Barta's rule for the spin-1/2 XXZ model on a trigonal bipyramid

The bonds ⟨ij⟩ are 1–2, 1–3, 1–4, 1–5, 2–3, 2–4, 2–5, 3–4, 3–5. H = Σ J [SᵢˣSⱼˣ + SᵢʸSⱼʸ + Δ SᵢᶻSⱼᶻ], in the sector whose total Sᶻ is N below its maximum. Does Barta's rule, that E₀ ≥ min Hψ/ψ for positive ψ, apply to the lowest level E₀ of the sector named? Enclose that level.
  (a) N = 2; J = 4; Δ = 1; even under the site swap (1 2)(4 5) and even under the site swap (1 2)
  (b) N = 2; J = 4 on 1–2, 1–3, 2–3 and 8 elsewhere; Δ = 0; even under the site swap (1 2)(4 5) and even under the site swap (1 2)
  (c) N = 2; J = 4; Δ = 2; even under the site swap (1 2)(4 5) and even under the site swap (1 2)
  (d) N = 2; J = 4; Δ = 4; even under the site swap (1 2)(4 5) and even under the site swap (1 2)

Bounds are rounded outwards (lower ones down, upper ones up). Percentages come from the rounded numbers as printed.

(a) The amplitudes (with their weights) are ψ₁ on ↓↓↑↑↑ (1), ψ₂ on ↓↑↓↑↑ (2), ψ₃ on ↓↑↑↓↑ (4), ψ₄ on ↑↑↓↓↑ (2), ψ₅ on ↑↑↑↓↓ (1). The weight w counts the configurations that share an amplitude, up to a sign. H is symmetric for the squared norm Σ wψ², and ⟨H⟩ = Σ wψ(Hψ)/Σ wψ². Now
  (Hψ)₁ = −3ψ₁ + 4ψ₂ + 8ψ₃
  (Hψ)₂ = 2ψ₁ − ψ₂ + 4ψ₃ + 4ψ₄
  (Hψ)₃ = 2ψ₁ + 2ψ₂ + ψ₃ + 2ψ₄ + 2ψ₅
  (Hψ)₄ = 4ψ₂ + 4ψ₃ − ψ₄ + 2ψ₅
  (Hψ)₅ = 8ψ₃ + 4ψ₄ − 3ψ₅
The rule needs every off-diagonal element of H to be negative or zero. Around ψ₂ → ψ₁ → ψ₃ → ψ₂ the elements are 2, 8, 2. An odd number are positive, and changing the signs of amplitudes keeps the elements' product. So they cannot all be made negative, and the rule does not apply.

For an upper bound, ψ = (3, −1, −1, 1, 1) has Hψ = (−21, 7, 7, −7, −7) and ⟨H⟩ = (−63 − 14 − 28 − 14 − 7)/(9 + 2 + 4 + 2 + 1) = −7. Yet (1, 1, 1, 1, 1) goes to (9, 9, 9, 9, 9), from which the rule would give the false E₀ ≥ 9.

Making every off-diagonal element negative can only lower E₀, as replacing ψ by |ψ| shows, and then the rule holds. That matrix maps (5, 4, 3, 4, 5) to (−55, −42, −33, −42, −55), so E₀ ≥ −11. Completing squares keeps the signs:
  ⟨ψ|H + 7|ψ⟩ = 4(ψ₁ + ψ₂ + 2ψ₃)² + 8(ψ₂ + ψ₄)² + 4(2ψ₃ + ψ₄ + ψ₅)² ≥ 0,
so E₀ ≥ −7. The bounds meet, so E₀ = −7.

(b) Now
  (Hψ)₁ = 4ψ₂ + 16ψ₃
  (Hψ)₂ = 2ψ₁ + 2ψ₂ + 8ψ₃ + 8ψ₄
  (Hψ)₃ = 4ψ₁ + 4ψ₂ + 2ψ₃ + 2ψ₄ + 4ψ₅
  (Hψ)₄ = 8ψ₂ + 4ψ₃ + 4ψ₅
  (Hψ)₅ = 16ψ₃ + 8ψ₄
Around ψ₂ → ψ₁ → ψ₃ → ψ₂ the elements are 2, 16, 4, so again the rule does not apply.

For an upper bound, ψ = (1, 1, −1, −1, 2) has Hψ = (−12, −12, 12, 12, −24) and ⟨H⟩ = (−12 − 24 − 48 − 24 − 48)/(1 + 2 + 4 + 2 + 4) = −12. Yet (1, 1, 1, 1, 1) goes to (20, 20, 16, 16, 24), from which the rule would give the false E₀ ≥ 16.

With its off-diagonal elements made negative, H maps (9, 8, 7, 9, 11) to (−144, −130, −116, −136, −184), so E₀ ≥ −184/11 ≥ −16.7273. Better,
  ⟨ψ|H + 12|ψ⟩ = (4/3)(3ψ₁ + ψ₂ + 4ψ₃)² + (4/3)(4ψ₃ + 2ψ₄ + 3ψ₅)² + (16/15)(5ψ₂ + 2ψ₃ + 3ψ₄)² + (136/15)(ψ₃ − ψ₄)² ≥ 0,
so E₀ ≥ −12. The bounds meet, so E₀ = −12.

(c) Now
  (Hψ)₁ = −6ψ₁ + 4ψ₂ + 8ψ₃
  (Hψ)₂ = 2ψ₁ − 4ψ₂ + 4ψ₃ + 4ψ₄
  (Hψ)₃ = 2ψ₁ + 2ψ₂ + 2ψ₄ + 2ψ₅
  (Hψ)₄ = 4ψ₂ + 4ψ₃ − 2ψ₄ + 2ψ₅
  (Hψ)₅ = 8ψ₃ + 4ψ₄ − 6ψ₅
Around ψ₂ → ψ₁ → ψ₃ → ψ₂ the elements are 2, 8, 2, so again the rule does not apply.

For an upper bound, ψ = (6, −3, −1, 2, 0) has Hψ = (−56, 28, 10, −20, 0) and ⟨H⟩ = (−336 − 168 − 40 − 80)/(36 + 18 + 4 + 8) = −104/11 ≤ −9.4545. Yet (1, 1, 1, 1, 1) goes to (6, 6, 8, 8, 6), from which the rule would give the false E₀ ≥ 6.

With its off-diagonal elements made negative, H maps (10, 7, 5, 6, 9) to (−128, −92, −64, −78, −118), so E₀ ≥ −92/7 ≥ −13.1429. Better,
  ⟨ψ|H + 19/2|ψ⟩ = (1/14)(7ψ₁ + 8ψ₂ + 16ψ₃)² + (1/14)(16ψ₃ + 8ψ₄ + 7ψ₅)² + (2/35)(−4ψ₂ + 5ψ₃ − 4ψ₄)² + (1/6755)(193ψ₂ + 248ψ₄)² + (79/193)ψ₄² ≥ 0,
so E₀ ≥ −19/2.

Hence −9.5 ≤ E₀ ≤ −9.4545, a gap of 1.3% of the trial energy's depth below the best unsymmetrized configuration (at −6). Numerically (uncertified) E₀ ≈ −9.4641, so the lower bound has 79% of the slack.

(d) Now
  (Hψ)₁ = −12ψ₁ + 4ψ₂ + 8ψ₃
  (Hψ)₂ = 2ψ₁ − 10ψ₂ + 4ψ₃ + 4ψ₄
  (Hψ)₃ = 2ψ₁ + 2ψ₂ − 2ψ₃ + 2ψ₄ + 2ψ₅
  (Hψ)₄ = 4ψ₂ + 4ψ₃ − 4ψ₄ + 2ψ₅
  (Hψ)₅ = 8ψ₃ + 4ψ₄ − 12ψ₅
Around ψ₂ → ψ₁ → ψ₃ → ψ₂ the elements are 2, 8, 2, so again the rule does not apply.

For an upper bound, ψ = (8, −4, −1, 2, 0) has Hψ = (−120, 60, 14, −28, 0) and ⟨H⟩ = (−960 − 480 − 56 − 112)/(64 + 32 + 4 + 8) = −134/9 ≤ −14.8888. Yet (2, 2, 3, 3, 2) goes to (8, 8, 12, 12, 12), from which the rule would give the false E₀ ≥ 4.

With its off-diagonal elements made negative, H maps (10, 7, 4, 5, 9) to (−180, −126, −70, −82, −160), so E₀ ≥ −18. Better,
  ⟨ψ|H + 15|ψ⟩ = (1/3)(3ψ₁ + 4ψ₂ + 8ψ₃)² + (1/3)(8ψ₃ + 4ψ₄ + 3ψ₅)² + (2/21)(7ψ₂ − 4ψ₃ + 12ψ₄)² + (2/651)(20ψ₃ + 31ψ₄)² + (204/31)ψ₃² ≥ 0,
so E₀ ≥ −15.

Hence −15 ≤ E₀ ≤ −14.8888, a gap of 3.8% of the trial energy's depth below the best unsymmetrized configuration (at −12). Numerically E₀ ≈ −14.8990, so the lower bound has 91% of the slack.